A renormalized lower bound for a spin-½ chain with XXZ, ZXX, XZ and ZX terms

Each site n ∈ ℤ has a spin ½, with Pauli matrices Xₙ, Yₙ, Zₙ, and

H = Σₙ [−XₙXₙ₊₁Zₙ₊₂ − ZₙXₙ₊₁Xₙ₊₂ − 0.5 (XₙZₙ₊₁ + ZₙXₙ₊₁)].

Bound the ground-state energy per site, e, by consistent marginals that a matrix-product tensor compresses.

Bounds are rounded outwards (lower ones down, upper ones up). Gaps come from the printed numbers.

Take the matrix-product state with A(↑) = [[9, 2], [−2, 1]] and A(↓) = [[5, −4], [4, 2]]. On the entries 11, 12, 22 of a symmetric M, its transfer map M → ΣAMAᵀ is [[106, −4, 20], [2, −1, −6], [20, 12, 5]], with leading eigenvalue 109.80. Contracting with the left and right fixed points [[0.839, −0.006], [−0.006, 0.161]] and [[0.839, 0.006], [0.006, 0.161]] (shown rounded) gives ⟨XₙXₙ₊₁Zₙ₊₂⟩ = 0.44884, ⟨ZₙXₙ₊₁Xₙ₊₂⟩ = 0.44884, ⟨XₙZₙ₊₁⟩ = 0.54283 and ⟨ZₙXₙ₊₁⟩ = 0.54283, so e ≤ −1.4405. Bond dimension χ = 48 gives e ≤ −1.47919. The best product state found has −1.24980, which puts the correlation energy at about 0.22939. Gaps to −1.47919, in brackets below, are fractions of that.

Minimizing the energy over density matrices of a window whose left and right marginals agree gives e ≥ −2.216 on 3 sites (321%), −1.587 on 4 (47%), −1.523 on 5 (19%), −1.523 on 6 (19%) and −1.4866 on 7 (3.2%), the last in 2 s.

Beyond six sites, keep only ω = (1⊗W⊗1)ρ(1⊗W⊗1)ᵀ, of side 4χ², where W sends the inner spins to the product of their matrices: ↑↑ → [[77, 20], [−20, −3]], ↑↓ → [[53, −32], [−6, 10]], ↓↑ → [[53, 6], [32, 10]], ↓↓ → [[9, −28], [28, −12]], and so on. If R and L multiply in one more spin's matrix on the right and on the left, the next length's ω′ ⪰ 0 has tr_right ω′ = (1⊗R)ω(1⊗R)ᵀ and tr_left ω′ = (L⊗1)ω(L⊗1)ᵀ. The true state meets all these conditions whatever the tensor, so each entry below is a lower bound on e. A column ends when it stalls, closes the gap or grows costly.

sites | side of ρ | the tensor above | a χ = 3 tensor with energy −1.4739 | a χ = 4 tensor with energy −1.4759
8 | 256 | −1.4880 (3.8%), 0.2 s | −1.4849 (2.5%), 0.5 s | −1.4847 (2.4%), 3 s
12 | 4096 | −1.4878 (3.8%), 0.3 s | −1.4814 (0.96%), 1 s | −1.4808 (0.70%), 10 s
16 | 65536 | not run | −1.4809 (0.75%), 2 s | −1.48011 (0.40%), 19 s
24 | 2²⁴ | not run | −1.4809 (0.75%), 4 s | −1.48009 (0.39%), 35 s

Compression leaves a gap of 0.00090 at best in this table, 8.2 times smaller than the 0.00741 of seven full sites. A random χ = 2 tensor gives −1.517 (16%) on 12 sites. Altogether −1.48009 ≤ e ≤ −1.47919. The lower bound comes from the table's entry for 24 sites and χ = 4, and the upper from the state with χ = 48, by separate certificates that are not printed.

uncertified mean | optimum on 24 sites, χ = 4 | a trial state of large χ
XₙXₙ₊₁Zₙ₊₂ | 0.4756 | 0.4744
ZₙXₙ₊₁Xₙ₊₂ | 0.4756 | 0.4744
XₙZₙ₊₁ | 0.5288 | 0.5304
ZₙXₙ₊₁ | 0.5288 | 0.5304